Is the CCSD density matrix that of any state? Iminoborane (HBNH) with N–H2 at 1.4 Å, (6e, 6o)

The model geometry is linear, with these bond lengths in Å: B–N 1.24; B–H1 1.18; N–H2 1.00. From there N–H2 is set to 1.4 Å, the pieces moving rigidly. H is the Coulomb Hamiltonian of 6 electrons in the 6 natural orbitals of a ¹A₁ CASSCF/def2-SVP solution, with 4 inner orbitals (4 a₁) kept full. This finite model is defined by its integrals in double precision, and its lower bounds say nothing about the continuum.

Orbitals (C2v labels; main atomic weights):
1 (b₁), 2 (b₂): π(B–N); N 2p 70%, B 2p 30%
3 (a₁): σ(N–H2); N 2p 43%, H2 1s 37%
4 (a₁): σ*(N–H2); H2 1s 60%, N 2p 25%
5 (b₁), 6 (b₂): π*(B–N); B 2p 62%, N 2p 28%, non-valence 10%

The determinant Φ with occupations |222000⟩ lies at −80.1454 hartree. E is H's lowest singlet eigenvalue, in millihartree (mEh) from there, and −E will be called the correlation energy. Which positivity conditions do the CCSD moments break, and does that take the CCSD energy below E?

Energy bounds are rounded outwards (lower ones down, upper ones up), and the Hartree–Fock, MP2, CCSD and CCSD(T) energies towards E. The bounds' gaps, and the percentages that follow, come from the printed numbers.

⟨H⟩ is linear in the one- and two-electron density matrices (the moments), so its minimum under conditions that every state obeys is a lower bound, here certified in interval arithmetic. The minimizing moments are called the optimum. With annihilators a, occupations n = a†a and their total N, ⟨B†B⟩ ≥ 0 for any linear combination B of monomials aa (D), a†a† (Q) or a†a (G). For aaa (T1) or a†aa (T2), the three-electron terms cancel in ⟨B†B + BB†⟩ ≥ 0. The moments are spin-invariant, and obey the sum rules ⟨X(N − 6)⟩ = ⟨XS_z⟩ = 0 for X = 1 or a†a.

Full CI (55 ¹A₁ functions) gives a state Ψ with the leading weights |222000⟩ 0.927, |220200⟩ 0.021, |112011⟩ 0.015, |022020⟩ 0.011, |202002⟩ 0.011, |121110⟩ 0.0057. Ψ proves E ≤ −110.497 and is numerically exact, so a lower bound's gap to that is its own slack. MP2, CCSD (iterated from the CISD amplitudes) and CCSD(T) are floating-point values for the same H, on the restricted Hartree–Fock solution that Φ relaxes to. Its HOMO–LUMO gap is 0.74 hartree. In mEh from Φ, it lies at −0.051, MP2 at −96.684, CCSD at −109.527 and CCSD(T) at −109.610.

The CCSD moments are symmetrized matrix elements between its left (Λ) and right states. They obey the sum rules and give its energy, but since the two states differ, squares need not be positive. Like the optima, they are uncertified. In this selection, n with no arrow counts both spins, and S is an orbital's spin.
rounded mean of | Ψ | CCSD | DQG+T1+T2 | DQG
n₁, n₂ | 1.953 | 1.955 | 1.952 | 1.948
n₃ | 1.942 | 1.943 | 1.942 | 1.937
n₄ | 0.058 | 0.057 | 0.058 | 0.064
n₅, n₆ | 0.047 | 0.045 | 0.048 | 0.052
a†₄↑a†₄↓a₃↓a₃↑ | −0.147 | −0.147 | −0.147 | −0.164
a†₅↑a†₅↓a₁↓a₁↑ | −0.106 | −0.105 | −0.107 | −0.116
a†₆↑a†₆↓a₁↓a₁↑ | −0.013 | −0.013 | −0.013 | −0.011
S₁·S₅ | −0.013 | −0.012 | −0.012 | −0.015
S₁·S₂ | −0.005 | −0.005 | −0.005 | −0.007

An eigenvalue is the least value of a condition's mean square over B with coefficients of norm 1. For the CCSD moments:
condition | eigenvalue | its operator B
D | −0.00023 | 0.64 a₄↓a₄↑ − 0.53 a₅↓a₅↑ − 0.53 a₆↓a₆↑ + …
Q | −0.00023 | 0.65 a†₃↑a†₃↓ − 0.53 a†₁↑a†₁↓ − 0.53 a†₂↑a†₂↓ + …
G | −0.00024 | 0.64 a†₃↑a₄↓ + 0.54 a†₁↑a₅↓ + 0.54 a†₂↑a₆↓ + …
T1 | above −10⁻⁵ | –
T2 | −0.00008 | 0.63 n₄↑a₃↑ + 0.48 n₄↓a₃↑ − 0.22 a†₃↓a₄↓a₄↑ − 0.22 n₃↓a₃↑ − 0.19 a†₅↑a₄↑a₁↑ + …

CCSD violates D, for example on orbitals 1, 2 [π(B–N)] and 5, 6 [π*(B–N)]. Take B₁ = a₂↓a₁↑, B₂ = a₂↑a₁↓ and B₃ = a₆↓a₅↑.
rounded mean of | Ψ | CCSD
B₁†B₁ = n₁↑n₂↓ | 0.95983 | 0.96055
B₂†B₂ = n₁↓n₂↑ | 0.95983 | 0.96055
B₃†B₃ = n₅↑n₆↓ | 0.00641 | 0.00549
B₁†B₂ = a†₁↑a†₂↓a₂↑a₁↓ | −0.00305 | −0.00314
B₁†B₃ = a†₁↑a†₂↓a₆↓a₅↑ | −0.07166 | −0.07020
B₂†B₃ = a†₁↓a†₂↑a₆↓a₅↑ | 0.02170 | 0.02205
For B = 3B₁ − B₂ + 38B₃, the last column gives ⟨B†B⟩ = 9×0.96055 + 0.96055 + 1444×0.00549 + 6×0.00314 − 228×0.07020 − 76×0.02205 = −0.12950, against 0.88496 in Ψ.

CCSD violates Q, for example on orbitals 1, 2 [π(B–N)] and 5, 6 [π*(B–N)]. Take B₁ = a†₅↑a†₆↓, B₂ = a†₅↓a†₆↑ and B₃ = a†₁↑a†₂↓.
rounded mean of | Ψ | CCSD
B₁†B₁ = (1−n₅↑)(1−n₆↓) = 1 − n₅↑ − n₆↓ + n₅↑n₆↓ | 0.95986 | 0.96058
B₂†B₂ = (1−n₅↓)(1−n₆↑) = 1 − n₅↓ − n₆↑ + n₅↓n₆↑ | 0.95986 | 0.96058
B₃†B₃ = (1−n₁↑)(1−n₂↓) = 1 − n₁↑ − n₂↓ + n₁↑n₂↓ | 0.00642 | 0.00549
B₁†B₂ = a₆↓a₅↑a†₅↓a†₆↑ = a†₅↓a†₆↑a₆↓a₅↑ | −0.00305 | −0.00314
B₁†B₃ = a₆↓a₅↑a†₁↑a†₂↓ = a†₁↑a†₂↓a₆↓a₅↑ | −0.07166 | −0.07020
B₂†B₃ = a₆↑a₅↓a†₁↑a†₂↓ = a†₁↑a†₂↓a₆↑a₅↓ | 0.02170 | 0.02205
For B = 3B₁ − B₂ + 38B₃, the last column gives ⟨B†B⟩ = 9×0.96058 + 0.96058 + 1444×0.00549 + 6×0.00314 − 228×0.07020 − 76×0.02205 = −0.12920, against 0.89970 in Ψ.

CCSD violates G, for example on orbitals 1, 2 [π(B–N)] and 5, 6 [π*(B–N)]. Take B₁ = a†₅↑a₂↓, B₂ = a†₆↑a₁↓ and B₃ = a†₁↑a₆↓.
rounded mean of | Ψ | CCSD
B₁†B₁ = n₂↓(1−n₅↑) = n₂↓ − n₂↓n₅↑ | 0.95955 | 0.96025
B₂†B₂ = n₁↓(1−n₆↑) = n₁↓ − n₁↓n₆↑ | 0.95955 | 0.96025
B₃†B₃ = (1−n₁↑)n₆↓ = n₆↓ − n₁↑n₆↓ | 0.00612 | 0.00518
B₁†B₂ = a†₂↓a₅↑a†₆↑a₁↓ = −a†₂↓a†₆↑a₅↑a₁↓ | 0.00185 | 0.00188
B₁†B₃ = a†₂↓a₅↑a†₁↑a₆↓ = −a†₁↑a†₂↓a₆↓a₅↑ | 0.07166 | 0.07020
B₂†B₃ = a†₁↓a₆↑a†₁↑a₆↓ = −a†₁↑a†₁↓a₆↓a₆↑ | 0.01308 | 0.01308
For B = 4B₁ + B₂ − 52B₃, the last column gives ⟨B†B⟩ = 16×0.96025 + 0.96025 + 2704×0.00518 + 8×0.00188 − 416×0.07020 − 104×0.01308 = −0.21751, against 1.70475 in Ψ.

The lower bounds L are:
conditions | L | gap over −E | seconds
DQ | −580.952 | 426% | 0.04
DQG | −117.196 | 6.1% | 0.08
DQG+T1 | −113.060 | 2.3% | 0.1
DQG+T1+T2 | −111.155 | 0.60% | 0.4
Each comes with an identity ⟨H⟩ − L = a sum of squares, which holds for any moments that obey the sum rules. Split by condition, the certificates found give, in mEh:
certificate | moments | D | Q | G | T1 | T2 | rounding | ⟨H⟩ − L
DQ | Ψ | 245.547 | 224.907 | – | – | – | 0.001 | 470.455
DQ | CCSD | 246.431 | 224.994 | – | – | – | 0.000 | 471.425
DQG | Ψ | 0.452 | 0.964 | 5.281 | – | – | 0.002 | 6.699
DQG | CCSD | 0.432 | 0.937 | 6.300 | – | – | 0.000 | 7.669
DQG+T1 | Ψ | 0.117 | 0.064 | 1.993 | 0.388 | – | 0.001 | 2.563
DQG+T1 | CCSD | −0.015 | −0.037 | 3.206 | 0.380 | – | −0.001 | 3.533
DQG+T1+T2 | Ψ | 0.005 | 0.009 | 0.358 | 0.000 | 0.283 | 0.003 | 0.658
DQG+T1+T2 | CCSD | −0.007 | −0.012 | 1.324 | 0.000 | 0.323 | 0.000 | 1.628

CCSD is at least 0.970 mEh above E (about 0.88% of −E), although no state has its moments. CCSD(T) is at least 0.887 mEh above E (about 0.80% of −E). MP2 is at least 13.813 mEh above E (about 13% of −E).